Three-spin clusters in a Heisenberg magnet on a graph of six sites and twelve bonds

Site i has spin sᵢ and spin vector Sᵢ (ħ = 1). Enclose the lowest eigenvalue E₀ of
  (a) H = 4S₁·S₂ + 2S₁·S₃ + 2S₂·S₃ + 4S₂·S₄ + 2S₂·S₅ + 2S₂·S₆ + 2S₃·S₄ + 2S₃·S₅ + 2S₃·S₆ + S₄·S₅ + S₄·S₆ + 2S₅·S₆, with all spins 1/2
  (b) H = S₁·S₂ + S₁·S₃ + 6S₂·S₃ + 2S₂·S₄ + 2S₂·S₅ + 2S₂·S₆ + 2S₃·S₄ + 2S₃·S₅ + 2S₃·S₆ + 6S₄·S₅ + 6S₄·S₆ + 6S₅·S₆, with all spins 1/2
  (c) H = 4S₁·S₂ + 4S₁·S₃ + 3S₂·S₃ + 2S₂·S₄ + 2S₂·S₅ + 2S₂·S₆ + 2S₃·S₄ + 2S₃·S₅ + 2S₃·S₆ + 3S₄·S₅ + 3S₄·S₆ + 3S₅·S₆, with all spins 1/2

(a) Giving each term its own lowest eigenvalue, E₀ ≥ −39/2. On the doublets of three spins ½, the swaps 2Sᵢ·Sⱼ + ½ act as reflections in mirrors 60° apart. So a cluster with couplings u, v, w has the levels −(u + v + w)/4 ± R/2, with R² = u² + v² + w² − uv − uw − vw, and a quartet at (u + v + w)/4. Split H into these parts:
  2S₁·S₂ + 2S₁·S₃ + 2S₂·S₃ has R² = 4 + 4 + 4 − 4 − 4 − 4 = 0, minimum −3/2
  2S₁·S₂ + 2S₂·S₄ has R² = 4 + 4 − 4 = 4, minimum −2
  (1/2)S₂·S₄ + (1/2)S₃·S₄ has R² = 1/4 + 1/4 − 1/4 = 1/4, minimum −1/2
  (1/2)S₂·S₅ + (1/2)S₃·S₅ has R² = 1/4, minimum −1/2
  (1/2)S₂·S₄ + (1/2)S₂·S₅ + (1/2)S₄·S₅ has R² = 1/4 + 1/4 + 1/4 − 1/4 − 1/4 − 1/4 = 0, minimum −3/8
  S₂·S₄ + S₂·S₆ + S₄·S₆ has R² = 1 + 1 + 1 − 1 − 1 − 1 = 0, minimum −3/4
  S₂·S₅ + S₂·S₆ + S₅·S₆ has R² = 0, minimum −3/4
  (1/2)S₃·S₄ + (1/2)S₃·S₅ + (1/2)S₄·S₅ has R² = 0, minimum −3/8
  S₃·S₄ + S₃·S₆ has R² = 1 + 1 − 1 = 1, minimum −1
  S₃·S₅ + S₃·S₆ + S₅·S₆ has R² = 0, minimum −3/4
The shared terms add up: 2 + 2 = 4 for S₁·S₂; 2 + 1/2 + 1/2 + 1 = 4 for S₂·S₄; 1/2 + 1/2 + 1 = 2 for S₃·S₄, S₂·S₅, S₃·S₅; 1/2 + 1/2 = 1 for S₄·S₅; 1 + 1 = 2 for S₂·S₆, S₅·S₆, S₃·S₆. So E₀ ≥ −17/2 = −8.5.

For an upper bound, take the state with
  S₁ + S₄ (spin 1) and S₂ + S₃ (spin 1) coupled to spin 0, with scalar product −2
  the singlet S₅·S₆ = −3/4
In a group of sites at its largest spin p, Sᵢ acts as sᵢ/p times the group's spin, and an inner bond gives sᵢsⱼ. A bond between separate factors of the state gives ⟨Sᵢᶻ⟩⟨Sⱼᶻ⟩. This gives ⟨H⟩ = 4·(−1/2) + 2·(−1/2) + 2·(1/4) + 4·(−1/2) + 2·(−1/2) + 2·(−3/4) = −7.

Hence −8.5 ≤ E₀ ≤ −7, a gap of 21% of the trial energy's depth below the spectrum's mean (at 0). Numerically (uncertified) E₀ ≈ −7.0000, so the lower bound has all of the slack.

(b) Term by term, E₀ ≥ −57/2. Split H into these parts:
  S₁·S₂ + S₁·S₃ + S₂·S₃ has R² = 0, minimum −3/4
  (5/3)S₂·S₃ + (5/3)S₂·S₄ + (5/3)S₃·S₄ has R² = 25/9 + 25/9 + 25/9 − 25/9 − 25/9 − 25/9 = 0, minimum −5/4
  (5/3)S₂·S₃ + (5/3)S₂·S₅ + (5/3)S₃·S₅ has R² = 0, minimum −5/4
  (5/3)S₂·S₃ + (5/3)S₂·S₆ + (5/3)S₃·S₆ has R² = 0, minimum −5/4
  (1/6)S₂·S₄ + (1/6)S₂·S₅ + (1/6)S₄·S₅ has R² = 1/36 + 1/36 + 1/36 − 1/36 − 1/36 − 1/36 = 0, minimum −1/8
  (1/6)S₂·S₄ + (1/6)S₂·S₆ + (1/6)S₄·S₆ has R² = 0, minimum −1/8
  (1/6)S₂·S₅ + (1/6)S₂·S₆ + (1/6)S₅·S₆ has R² = 0, minimum −1/8
  (1/6)S₃·S₄ + (1/6)S₃·S₅ + (1/6)S₄·S₅ has R² = 0, minimum −1/8
  (1/6)S₃·S₄ + (1/6)S₃·S₆ + (1/6)S₄·S₆ has R² = 0, minimum −1/8
  (1/6)S₃·S₅ + (1/6)S₃·S₆ + (1/6)S₅·S₆ has R² = 0, minimum −1/8
  (17/3)S₄·S₅ + (17/3)S₄·S₆ + (17/3)S₅·S₆ has R² = 289/9 + 289/9 + 289/9 − 289/9 − 289/9 − 289/9 = 0, minimum −17/4
Here 1 + 5/3 + 5/3 + 5/3 = 6 for S₂·S₃; 5/3 + 1/6 + 1/6 = 2 for S₂·S₄, S₃·S₄, S₂·S₅, S₃·S₅, S₂·S₆, S₃·S₆; 1/6 + 1/6 + 17/3 = 6 for S₄·S₅, S₄·S₆, S₅·S₆. So E₀ ≥ −19/2 = −9.5.

For an upper bound, take the state with
  the singlets S₂·S₃ = S₅·S₆ = −3/4
  S₁ᶻ = S₄ᶻ = 1/2
This gives ⟨H⟩ = 6·(−3/4) + 6·(−3/4) = −9.

Hence −9.5 ≤ E₀ ≤ −9, a gap of 5.6% of the trial energy's depth below the spectrum's mean (at 0). Numerically E₀ ≈ −9.0000, so the lower bound has all of the slack.

(c) Term by term, E₀ ≥ −24. Split H into these parts:
  4S₁·S₂ + 4S₁·S₃ + 3S₂·S₃ has R² = 16 + 16 + 9 − 16 − 12 − 12 = 1, minimum −13/4
  S₂·S₄ + S₂·S₅ + S₄·S₅ has R² = 0, minimum −3/4
  S₂·S₄ + S₂·S₆ + S₄·S₆ has R² = 0, minimum −3/4
  S₂·S₅ + S₂·S₆ + S₅·S₆ has R² = 0, minimum −3/4
  S₃·S₄ + S₃·S₅ + S₄·S₅ has R² = 0, minimum −3/4
  S₃·S₄ + S₃·S₆ + S₄·S₆ has R² = 0, minimum −3/4
  S₃·S₅ + S₃·S₆ + S₅·S₆ has R² = 0, minimum −3/4
  S₄·S₅ + S₄·S₆ + S₅·S₆ has R² = 0, minimum −3/4
Here 1 + 1 = 2 for S₂·S₄, S₂·S₅, S₂·S₆, S₃·S₄, S₃·S₅, S₃·S₆; 1 + 1 + 1 = 3 for S₄·S₅, S₄·S₆, S₅·S₆. So E₀ ≥ −17/2 = −8.5.

For an upper bound, take the state with
  S₁ + S₆ (spin 1) and S₂ + S₃ (spin 1) coupled to spin 0, with scalar product −2
  the singlet S₄·S₅ = −3/4
This gives ⟨H⟩ = 4·(−1/2) + 4·(−1/2) + 3·(1/4) + 2·(−1/2) + 2·(−1/2) + 3·(−3/4) = −15/2 = −7.5.

Hence −8.5 ≤ E₀ ≤ −7.5, a gap of 13% of the trial energy's depth below the spectrum's mean (at 0). Numerically E₀ ≈ −7.5000, so the lower bound has all of the slack.